A two-dimensional donor with Rashba and Dresselhaus couplings, in a Zeeman field

In effective atomic units, H = ½p² + 1.75σ_xp_y − 1.25σ_yp_x − σ_z − 1/r, with Pauli matrices σ. The Rashba and Dresselhaus constants are 1.5 and 0.25, with x along [110]. Enclose E, the lowest level with J_z = L_z + σ_z/2 ≡ 1/2 mod 2, in the 2D continuum.

Bounds, including intermediate ones, are rounded outwards (lower ones down, upper ones up). Gaps and percentages come from the printed numbers.

Without the attraction, H₀ has the lowest band ½p² − √((1.75p_y)² + (1.25p_x)² + 1²). At its minimum the spin makes an angle with the field whose cosine is 16/49, and the energy is E₀ = −1.75²/2 − 1²/6.125 ≈ −1.69452.

Absorbing the coupling into a matrix gauge field costs at most (1.5625 + 3.0625)/2, so the diamagnetic inequality gives E ≥ −2 − 2.3125 − 1 = −5.3125. Giving 0.265p² to the attraction puts its lowest level in this sector, n = 1/2, at −2/0.53. Then the band of H₀ − 0.265p² starts at −1.75²/0.94 − 0.47·1²/6.125 ≥ −3.335. Together, E ≥ −7.109. From above, the trial function e^(−λr) with n, m, spin = 1/2, 0, ↑ has ⟨H⟩ = 0.5λ² − 2λ − 1, and λ = 2 gives E ≤ −3.

To prove E ≥ ε, show that H − ε has no negative eigenvalue. For a share t of the kinetic energy, write H − ε = [t(p² + λ²)/2 − 1/r] + W. The bracket is diagonal in the Sturmians, which are Coulomb functions with the common exponent λ and ⟨1/r⟩ = 1. Its entries are tλn − 1, with n = radial nodes + |m| + ½, so only the first few are negative. If W ≥ 0, then W ≥ WP(PWP)⁻¹PW for any projector P (Aronszajn), and with P on a few Sturmians that leaves a finite matrix. For one function φ, with w = ⟨s, Wφ⟩ on each Sturmian s, the determinant changes sign, so that one negative eigenvalue is lifted, if ⟨φ, Wφ⟩ + Σw²/(tλn − 1) < 0. Sturmians left out of a table have w = 0.

Take t = 0.4, λ = 3.5 and ε = −5.11. Then the band of H₀ − 0.2p² starts at −1.75²/1.2 − 0.6·1²/6.125 ≥ −2.65005. That is at least ε + tλ²/2 = −2.66, so W ≥ 0. For the single Sturmian φ with n, m, spin = 1/2, 0, ↑,
  Wφ = [1.05/r − 1.015 + 1.75σ_xp_y − 1.25σ_yp_x − σ_z]φ.
The table has each operator's element between s and φ at λ = 1. By scaling, w is their sum with the weights −1.015/3.5 = −0.29, 1.75, −1.25 and −1/3.5 ≈ −0.28571, plus 1.05 for s = φ.
s (n, m, spin) | overlap | σ_xp_y | σ_yp_x | σ_z | w | tλn − 1 | w²/(tλn − 1)
1/2, 0, ↑ | 1/2 | 0 | 0 | 1/2 | 0.7621 | −0.3 | −1.936
3/2, 0, ↑ | −1/2 | 0 | 0 | −1/2 | 0.2879 | 1.1 | 0.07535
3/2, 1, ↓ | 0 | √2/4 | −√2/4 | 0 | 1.061 | 1.1 | 1.023
3/2, −1, ↓ | 0 | −√2/4 | −√2/4 | 0 | −0.1768 | 1.1 | 0.02842
The last column and ⟨φ, Wφ⟩ = 0.7621 add up to −0.047 < 0. That lifts the bracket's only negative entry, so E ≥ −5.11.

A mixture φ = Σ c·s does better, at t = 0.4, λ = 3 and ε = −4.54. Then the band of H₀ − 0.2p² starts at −1.75²/1.2 − 0.6·1²/6.125 ≥ −2.65005. That covers ε + tλ²/2 = −2.74. With ⟨X⟩ for ⟨s, Xφ⟩ at λ = 3,
  w = ⟨s, Wφ⟩ = 1.8·n·c + 0.04⟨1⟩ + 1.75⟨σ_xp_y⟩ − 1.25⟨σ_yp_x⟩ − ⟨σ_z⟩.
s (n, m, spin) | c | ⟨1⟩ | ⟨σ_xp_y⟩ | ⟨σ_yp_x⟩ | ⟨σ_z⟩ | w | tλn − 1 | w²/(tλn − 1)
1/2, 0, ↑ | 20 | 3.5000 | −2.1213 | 1.4142 | 3.5000 | 9.1600 | −0.4 | −209.76
3/2, 0, ↑ | −1 | −3.83333 | 0 | 0 | −3.83333 | 0.98000 | 0.8 | 1.20
3/2, 1, ↓ | −5 | −2.5000 | 7.0711 | −7.0711 | 2.5000 | 5.1133 | 0.8 | 32.682
3/2, −1, ↓ | 1 | 0.500000 | −7.07107 | −7.07107 | −0.500000 | −0.31554 | 0.8 | 0.124
5/2, 0, ↑ | 0 | 0.33333 | 2.1213 | −1.4142 | 0.33333 | 5.1600 | 2 | 13.313
5/2, 1, ↓ | 0 | 1.44338 | −0.612372 | 0.612372 | −1.44338 | −0.33600 | 2 | 0.0564
5/2, −1, ↓ | 0 | −0.288675 | 0.612372 | 0.612372 | 0.288675 | 0.0059640 | 2 | 1.78e-5
5/2, 2, ↑ | 0 | 0 | −4.3301 | −4.3301 | 0 | −2.1651 | 2 | 2.3438
5/2, −2, ↑ | 0 | 0 | −0.86603 | 0.86603 | 0 | −2.5981 | 2 | 3.3751
Here Σ cw = 156.3 and the last column sums to −156.7. Their total is negative, so E ≥ −4.54.

Now P takes all Sturmians with n ≤ N. The upper bound is Rayleigh–Ritz's in the same shells, with its own λ, and both are checked in interval arithmetic.
N | functions | λ | t | lower | upper | gap/binding | seconds, given λ
1/2 | 1 | 3.5 | 0.4 | −5.11 | −3.0 | 0.76 | 0.009
3/2 | 4 | 3 | 0.4 | −4.519 | −4.34 | 0.065 | 0.009
5/2 | 9 | 2.5 | 0.47 | −4.4626 | −4.435 | 0.010 | 0.009
9/2 | 25 | 3 | 0.4 | −4.45301 | −4.45266 | 1.3e-4 | 0.01
13/2 | 49 | 3 | 0.4 | −4.4528981 | −4.4528942 | 1.4e-6 | 0.01
19/2 | 100 | 3 | 0.4 | −4.4528969181 | −4.4528969144 | 1.3e-9 | 0.02
With E₀ = −2657/1568, the binding energy obeys 2.7583816082 ≤ E₀ − E ≤ 2.7583816120, and relative gaps use its lower end. The earlier lower bounds fall short of the best upper one by 31% (diamagnetic inequality), 96.3% (shared kinetic energy), 24% (one-function projection) and 3.2% (mixture).

Perturbation theory from −2 adds −1 at first order, and −2.3125 (|m| = 1) at second order. Its total, −5.313, is below the best lower bound by 31% of the binding energy.

Keeping only the lowest angular momenta, at N = 9/2 and the same λ, with t searched afresh:
max abs(m) | its weight in ψ at N = 19/2 (uncertified) | lower | upper
0 | 0.8003 | −5.02 | −2.9
1 | 0.1906 | −4.472 | −4.416
2 | 0.0082 | −4.4551 | −4.4472
3 | 8.9e-4 | −4.45305 | −4.45253

The best Ritz function's moments (uncertified), with the first trial's in brackets, are ⟨1/r⟩ ≈ 4.67 (4.00), ⟨r⟩ ≈ 0.405 (0.500), ⟨σ_xp_y⟩ ≈ −1.25 (0), ⟨σ_yp_x⟩ ≈ 0.653 (0) and ⟨σ_z⟩ ≈ 0.617 (1.00).

Other levels, bounded the same way:
sector | level | lower | upper | level − E ≥ | ≤
J_z ≡ −1/2 mod 2 | 1 | −3.6451 | −3.6450 | 0.8077 | 0.8079

Varying a factor on the coupling:
factor | E₀ | binding at least | at most
0.3 | −1 | 2.1242 | 2.1243
0.7 | −1.084 | 2.6130 | 2.6132
1 | −2657/1568 | 2.7583 | 2.7584
1.4 | −3.085 | 2.8201 | 2.8202